Free energy of the hard-core lattice gas on the king's-move lattice

The infinite king's-move lattice has a site at each integer (x,y). Bonds join sites that differ by (1,0), (0,1), (1,−1) or (1,1). Each site holds n = 0 or 1 particles. The Boltzmann weight has a factor (1 − nᵢnⱼ) for each bond and 2^nᵢ for each site. Bound κ = lim Z^(1/N), where Z sums these weights on a rectangle of N sites with free boundaries. The free energy per site is −kT ln κ.

Bounds are rounded outwards (lower ones down, upper ones up). Gaps and percentages come from the printed numbers.

Let λₙ and μₙ be the growth factors of Z per row on an open strip and on a cylinder, with rows of n sites. Building Z column by column instead uses a matrix S that is symmetric, because the weights are mirror symmetric. Rayleigh's principle for S, with half of a strip as trial vector, gives κ^(n−m) ≥ λₙ/λₘ for odd m < n, and tr Sⁿ gives κⁿ ≤ μₙ for even n (Calkin–Wilf).

Each growth factor is the top eigenvalue of a transfer matrix T. Rows equivalent under spatial symmetry form one class, as do those joined by a slash, which continue alike. Entry (i, j) sums the weights of all rows of class j that can follow one of class i. Rows that are forbidden, or that nothing can follow, are left out.

Strip of 1, on 0, 1: T = [1 2; 1 0], so λ₁ = 2.
Strip of 2, on 00, 01: T = [1 4; 1 0], so λ₂ = (1 + √17)/2 ≈ 2.5616. Closing it changes nothing, so μ₂ = λ₂.
Strip of 3, on 000, 001, 010/101: T = [1 4 6; 1 2 0; 1 0 0] has the characteristic factor x³ − 3x² − 8x + 12, so λ₃ ≈ 4.2217.
Cylinder of 3, on 000, 001: T = [1 6; 1 0], so μ₃ = 3.
Strip of 4, on 0000, 0001, 0010, 0101/1001: T = [1 4 4 12; 1 2 2 0; 1 2 0 0; 1 0 0 0] maps (59, 24, 18, 10) to (347, 143, 107, 59), so 347/59 ≤ λ₄ ≤ 143/24. Numerically, λ₄ ≈ 5.9156.
Cylinder of 4, on 0000, 0001, 0101: T = [1 8 8; 1 2 0; 1 0 0] has the characteristic factor x² − 2x − 16, so μ₄ = 1 + √17 ≈ 5.1231.
Strip of 5, on 00000, 00001, 00010, 00100, 00101, 01001/01010/10101, 10001: T = [1 4 4 2 8 20 4; 1 2 2 2 4 0 0; 1 2 2 0 0 0 0; 1 4 0 0 0 0 4; 1 2 0 0 0 0 0; 1 0 0 0 0 0 0; 1 0 0 2 0 0 0] maps (53, 23, 14, 20, 11, 6, 10) to (489, 211, 127, 185, 99, 53, 93), so 53/6 ≤ λ₅ ≤ 93/10. Numerically, λ₅ ≈ 9.1481.
Strip of 6, on 000000, 000001, 000010, 000100, 000101, 001001/001010, 010001, 010010/010101/100101, 100001: T = [1 4 4 4 8 16 8 36 4; 1 2 2 4 4 8 0 0 0; 1 2 2 2 4 0 0 0 0; 1 4 2 0 0 0 4 0 4; 1 2 2 0 0 0 0 0 0; 1 2 0 0 0 0 0 0 0; 1 0 0 2 0 0 0 0 0; 1 0 0 0 0 0 0 0 0; 1 0 0 4 0 0 0 0 0] maps (238, 100, 68, 80, 43, 33, 30, 18, 42) to (3158, 1330, 906, 1062, 574, 438, 398, 238, 558), so 238/18 ≤ λ₆ ≤ 574/43. Numerically, λ₆ ≈ 13.285.
Cylinder of 6, on 000000, 000001, 000101, 001001/010101: T = [1 12 24 28; 1 6 4 0; 1 2 0 0; 1 0 0 0] maps (33, 11, 5, 3) to (369, 119, 55, 33), so 119/11 ≤ μ₆ ≤ 369/33. Numerically, μ₆ ≈ 10.983.
Cylinder of 8, on 00000000, 00000001, 00000101, 00001001, 00010001, 00010101, 00100101/01010101: T = [1 16 32 32 16 64 96; 1 10 12 8 4 8 0; 1 6 4 0 0 0 0; 1 4 0 0 0 0 0; 1 4 0 0 4 0 0; 1 2 0 0 0 0 0; 1 0 0 0 0 0 0] maps (191, 61, 28, 18, 22, 13, 8) to (4591, 1473, 669, 435, 523, 313, 191), so 523/22 ≤ μ₈ ≤ 435/18. Numerically, μ₈ ≈ 24.048.

Each eigenvalue lies between a Rayleigh quotient and the largest ratio (Tv)ᵢ/vᵢ of a positive vector (Collatz–Wielandt), and what follows uses those enclosures unrounded, or the exact values. The table skips some odd n, takes the best m, and gives the least gap so far in ln κ over the estimated entropy, Δ ≈ 0.29 per site.
n | m | κ ≥ | κ ≤ | gap/Δ | time
2 | 1 | 1.2807 | 1.6005 | 77% | <0.01 s
3 | 1 | 1.4528 | – | 33% | <0.01 s
4 | 1 | 1.4354 | 1.5045 | 12% | <0.01 s
5 | 3 | 1.4720 | – | 7.5% | <0.01 s
6 | 3 | 1.4654 | 1.4910 | 4.4% | <0.01 s
8 | 5 | 1.4782 | 1.4882 | 2.3% | <0.01 s
10 | 7 | 1.4835 | 1.4875 | 0.93% | 0.01 s
12 | 9 | 1.4857 | 1.4873 | 0.37% | 0.03 s
14 | 11 | 1.48657 | 1.48717 | 0.14% | 0.1 s
15 | 13 | 1.48697 | – | 0.046% | 0.09 s
16 | 13 | 1.48691 | 1.48715 | 0.042% | 0.6 s

Parity matters here: λ₃/λ₂ = 1.648 exceeds κ and μ₃^(1/3) = 1.442 is below κ. In ln κ, the row n = 4 lies 12% of Δ below the best lower bound and 4.0% above the best upper one, whereas the naive λ₄^(1/4) = 1.560 lies 16% above the upper.

Altogether 1.48697 ≤ κ ≤ 1.48715, so 0.39674 ≤ ln κ ≤ 0.39687. Averaging each interaction independently, like Pauling, gives κ ≈ 3 × (5/9)² × 25/81 = 0.28578, whose logarithm lies 569% of Δ below the lower bound.